Bounds on the magnetization curve of the spin-1/2 Heisenberg antiferromagnet on a bond-depleted dice lattice, J = (2/3, 1, 1)

Spins 1/2 sit on an infinite dice lattice with 1/6 of its bonds removed. Its 2D cell has six sites (A, B, C1, C2, D1, D2), and D1(1,0) is D1 shifted by (1,0) cells. Each cell's ten bonds form three symmetry classes:
class 1, J₁ = 2/3: A–D1, A–D1(1,0), A–D2, A–D2(1,0) (making one-dimensional strands)
class 2, J₂ = 1: B–C1, B–C1(1,0), B–C2, B–C2(1,0) (making one-dimensional strands)
class 3, J₃ = 1: A–C1, A–C2(0,−1) (making three-site paths)
H = Σ J Sᵢ·Sⱼ − h Σ Sᶻᵢ counts each bond once, with ħ = 1. Bound the ground-state energy per site e at every h ≥ 0, and the field h* at which all spins become polarized.

Decimal bounds and ranges are rounded outwards (lower ends down, upper ends up). Gaps and the trial energy's size come from the rounded bounds.

Let c₁, c₂, c₃ be the mean of ⟨S·S⟩ over each class, and m that of ⟨Sᶻ⟩, which by site letter is m = (1/6)m(A) + (1/6)m(B) + (1/3)m(C) + (1/3)m(D). Then e = (4/9)c₁ + (2/3)c₂ + (1/3)c₃ − hm. A piece with total spin T has Tᶻ ≤ T, so any rising line under its levels, plotted against T, is an operator inequality in Tᶻ. Averaged over the piece's symmetry copies, it holds for these means in any state. S₁, S₂, … are a piece's spins as listed, and a sum of spins shares its letter with its quantum number.

The bond A–D1 has levels −3/4, 1/4 at T = 0, 1, so c₁ ≥ max[−3/4, m(A) + m(D) − 3/4].
The bond B–C1 likewise gives c₂ ≥ max[−3/4, m(B) + m(C) − 3/4].
The bond A–C1 likewise gives c₃ ≥ max[−3/4, m(A) + m(C) − 3/4].
(a) On the six-arm star {A, C1, D1, D2, C2(0,−1), D1(1,0), D2(1,0)}, K = S₂+…+S₇ and T = S₁+K give S₁·K = (1/2)T(T+1) − (1/2)K(K+1) − 3/8. Its lowest level for each T is −1, −3/2, −2, 3/2 at T = 1/2, 3/2, 5/2, 7/2, and Tᶻ averages to m(A) + 2m(C) + 4m(D). So
  4c₁ + 2c₃ ≥ max[−2, (7/2)m(A) + 7m(C) + 14m(D) − 43/4].
(b) On the four-arm star {B, C1, C2, C1(1,0), C2(1,0)}, K = S₂+S₃+S₄+S₅ and T = S₁+K give S₁·K = (1/2)T(T+1) − (1/2)K(K+1) − 3/8. Its lowest level for each T is −1, −3/2, 1 at T = 1/2, 3/2, 5/2, and Tᶻ averages to m(B) + 4m(C). So
  4c₂ ≥ max[−3/2, (5/2)m(B) + 10m(C) − 21/4].
(c) The four-arm star {A, D1, D2, D1(1,0), D2(1,0)} has the levels of (b), and Tᶻ averages to m(A) + 4m(D). So
  4c₁ ≥ max[−3/2, (5/2)m(A) + 10m(D) − 21/4].
(d) On the two-arm star {A, C1, C2(0,−1)}, K = S₂+S₃ and T = S₁+K give S₁·K = (1/2)T(T+1) − (1/2)K(K+1) − 3/8. Its lowest level for each T is −1, 1/2 at T = 1/2, 3/2, and Tᶻ averages to m(A) + 2m(C). So
  2c₃ ≥ max[−1, (3/2)m(A) + 3m(C) − 7/4].

Minimizing e under these, with c₁ ≤ 1/4, c₂ ≤ 1/4, c₃ ≤ 1/4, |m(A)| ≤ 1/2, |m(B)| ≤ 1/2, |m(C)| ≤ 1/2 and |m(D)| ≤ 1/2, gives a broken line:
h | optimal c₁, c₂, c₃ | optimal m(A), m(B), m(C), m(D) | e ≥
0 to 5/2 | −1/4, −3/8, −1/2 | −1/4, 0, 3/8, 39/80 | −19/36 − (59/240)h
5/2 to 29/9 | −73/208, −3/8, −31/104 | 1/52, 0, 3/8, 79/208 | −473/936 − (53/208)h
29/9 to 10/3 | −1/16, −3/8, −1/8 | 1/4, 0, 3/8, 7/16 | −23/72 − (5/16)h
10/3 to 11/3 | 3/32, −3/8, −1/8 | 1/4, 0, 3/8, 1/2 | −1/4 − (1/3)h
above 11/3 | 1/4, 1/4, 1/4 | 1/2, 1/2, 1/2, 1/2 | 13/36 − (1/2)h
As e is concave in h, and its slope is at least −1/2, only the corners need proof, each by a positive combination of the inequalities:
  h = 0: e = (2/9)(2c₁ + c₃) + (2/3)c₂ + (1/9)c₃ ≥ −2/9 − 1/4 − 1/18 = −19/36
  h = 5/2: e = (5/12)(c₂ − m(B) − m(C)) + (1/18)(2c₁ + c₃) + (1/4)c₂ + (1/24)(8c₁ − 5m(A) − 20m(D)) + (5/72)(4c₃ − 3m(A) − 6m(C)) ≥ −5/16 − 1/18 − 3/32 − 7/16 − 35/144 = −329/288
  h = 29/9: e = (2/81)(c₁ − m(A) − m(D)) + (85/162)(c₂ − m(B) − m(C)) + (11/90)c₂ + (1/405)(8c₂ − 5m(B) − 20m(C)) + (17/324)(8c₁ − 5m(A) − 20m(D)) + (1/12)(4c₃ − 3m(A) − 6m(C)) ≥ −1/54 − 85/216 − 11/240 − 7/270 − 119/216 − 7/24 = −191/144
  h = 10/3: e = (14/27)(c₂ − m(B) − m(C)) + (1/9)(c₃ − m(A) − m(C)) + (4/45)c₂ + (1/135)(8c₂ − 5m(B) − 20m(C)) + (1/18)(8c₁ − 5m(A) − 20m(D)) + (1/18)(4c₃ − 3m(A) − 6m(C)) ≥ −7/18 − 1/12 − 1/30 − 7/90 − 7/12 − 7/36 = −49/36
  h = 11/3: e = (1/9)(−m(D)) + (14/27)(c₂ − m(B) − m(C)) + (1/3)(c₃ − m(A) − m(C)) + (1/54)(8c₂ − 5m(B) − 20m(C)) + (1/18)(8c₁ − 5m(A) − 20m(D)) ≥ −1/18 − 7/18 − 1/4 − 7/36 − 7/12 = −53/36

Trial states give upper bounds. In the cone state the spins have azimuth 0° at A, 0° at B, 180° at C1, 180° at C2, 180° at D1, 180° at D2 in every cell, and one polar angle θ. So e ≤ −(13/36) sin²θ + (13/36) cos²θ − (1/2)h cos θ, which is least at cos θ = (9/26)h, up to 1.
State 1 has A and B down and the rest up: c₁ = −1/4, c₂ = −1/4, c₃ = −1/4 and m = 1/6, so e ≤ −13/36 − (1/6)h.
State 2 has all spins up: c₁ = 1/4, c₂ = 1/4, c₃ = 1/4 and m = 1/2, so e ≤ 13/36 − (1/2)h.

The pieces are added one at a time below. Gaps are relative to 0.361, the size of the trial energy at h = 0. The last column is what the inequalities allow once e is at most the trial energy, before that is rounded.
h | e ≥ from bonds | with (a) | with (b) | with (c) | with (d) | e ≤ | gap | m over its saturated value
0 | −1.084 | −0.806 | −0.556 | −0.556 | −0.528 | −0.361 (state 1) | 46% | ≤ 0.60
1 | −1.250 | −0.987 | −0.799 | −0.793 | −0.774 | −0.527 (state 1) | 68% | ≤ 0.71
2 | −1.417 | −1.195 | −1.070 | −1.046 | −1.020 | −0.707 (cone) | 87% | 0.17 to 0.92
3 | −1.584 | −1.403 | −1.341 | −1.301 | −1.270 | −1.138 (state 2) | 37% | 0.40 to 1.00

Above h = 11/3 the lower bound equals the polarized state's energy, so h* ≤ 11/3. The cone is lower than that state up to h = 26/9. Small tilts εu, with u = 4, 4, −3, −3, −1, −1 on A, B, C1, C2, D1, D2, do better. As Σ(uᵢ − uⱼ)² is 100, 196 and 98 by class, they change a cell's energy by ε²/2 times hΣSᵢuᵢ² − ΣJSᵢSⱼ(uᵢ − uⱼ)² = 26h − 541/6, which is negative for h < 541/156. So 3.467 ≤ h* ≤ 3.667.